Which solvable potential comes closest to a sum of two powers?

In the continuum in three dimensions, H = −∇² + V(r) (ħ = 1, mass ½), with V(r) = r^(5/2) + 0.2r. With n radial nodes, bound the levels (n = 1, ℓ = 2), (n = 2, ℓ = 1), (n = 3, ℓ = 0) and (n = 2, ℓ = 3) by pointwise comparison with solvable potentials. Errors, in brackets, are relative to the kinetic energy.

Bounds are rounded outwards (lower ones down, upper ones up). Errors and the gap come from the printed numbers.

Let U be V plus the centrifugal term. If U − W ≥ c everywhere, min–max puts each level above c plus W's level, and U − W ≤ c puts it below. Each c is proved in interval arithmetic, for rounded parameters. Only some of the forms tried are listed. On each side the last is the best, leaving aside any that barely improves on a simpler one. Errors are measured from the middle of the node count's interval.

For n = 1, ℓ = 2, U = r^(5/2) + 0.2r + 6/r², and a validated node count gives 13.982 < E < 13.983, with a kinetic energy near 7.64.
- The oscillator form, W = s(s − 1)/r² + b²r², has the level b(4n + 2s + 1). With s = 3 and b = 1.35: W = 6/r² + 1.8225r² and U − W ≥ −1.234, tightest at r ≈ 2.0. Adding 1.35·11 ≈ 14.850 gives E ≥ 13.61 (4.9%).
- From below, the search found no gain from moving s away from 3 in the oscillator form.
- The trigonometric Rosen–Morse form, W = s(s − 1)α²/sin²(αr) − bα cot(αr), has the level −b²/(2n + 2s)² + α²(n + s)² inside a wall at π/α. With α = 0.74, s = 3.92 and b = 10.9: W = 6.26804864/sin²(0.74r) − 8.066 cot(0.74r) and U − W ≤ 2.249, tightest at r ≈ 0.99 and 2.5. Adding 3.6408² − (10.9/9.84)² ≈ 12.028 gives E ≤ 14.28 (3.9%).
The gap is 8.8%. This is how far the two best curves lie from U:
r | 0.65 | 0.98 | 2.1 | 2.6 | 3
probability inside r | 2% | 15% | 51% | 86% | 98%
oscillator, below | 0.935 | 0.630 | 0.007 | 0.334 | 1.020
trigonometric Rosen–Morse, above | 1.403 | 0.001 | 0.212 | 0.035 | 1.394

For n = 2, ℓ = 1, U = r^(5/2) + 0.2r + 2/r², and a validated node count gives 16.885 < E < 16.886, with a kinetic energy near 9.25.
- Oscillator, with s = 2 and b = 1.37: W = 2/r² + 1.8769r² and U − W ≥ −1.469, tightest at r ≈ 2.1. Adding 1.37·13 ≈ 17.810 gives E ≥ 16.34 (5.9%).
- Trigonometric Rosen–Morse, with α = 0.77, s = 2.88 and b = 9.4: W = 3.21019776/sin²(0.77r) − 7.238 cot(0.77r) and U − W ≤ 4.557, tightest at r ≈ 0.71 and 2.7. Adding 3.7576² − (9.4/9.76)² ≈ 13.192 gives E ≤ 17.75 (9.3%).

For n = 3, ℓ = 0, U = r^(5/2) + 0.2r, and a validated node count gives 19.792 < E < 19.793, with a kinetic energy near 10.9.
- Oscillator, with s = 1 and b = 1.39: W = 1.9321r² and U − W ≥ −1.739, tightest at r ≈ 2.3. Adding 1.39·15 ≈ 20.850 gives E ≥ 19.11 (6.3%).
- Trigonometric Rosen–Morse, with α = 0.81, s = 1.93 and b = 7.39: W = 1.17763389/sin²(0.81r) − 5.9859 cot(0.81r) and U − W ≤ 6.7, tightest at r ≈ 0.48 and 2.9. Adding 3.9933² − (7.39/9.86)² ≈ 15.38 gives E ≤ 22.1 (21%).

For n = 2, ℓ = 3, U = r^(5/2) + 0.2r + 12/r², and a validated node count gives 22.555 < E < 22.556, with a kinetic energy near 12.4.
- Oscillator, with s = 4 and b = 1.41: W = 12/r² + 1.9881r² and U − W ≥ −2.049, tightest at r ≈ 2.4. Adding 1.41·17 ≈ 23.970 gives E ≥ 21.92 (5.1%).
- Trigonometric Rosen–Morse, with α = 0.63, s = 5.27 and b = 18.7: W = 8.93140101/sin²(0.63r) − 11.781 cot(0.63r) and U − W ≤ 3.722, tightest at r ≈ 1.1 and 3.0. Adding 4.5801² − (18.7/14.54)² ≈ 19.323 gives E ≤ 23.05 (4.0%).

By these comparisons, the step from (n = 1, ℓ = 2) up to (n = 2, ℓ = 1) is between 2.0 and 4.2, which proves their order.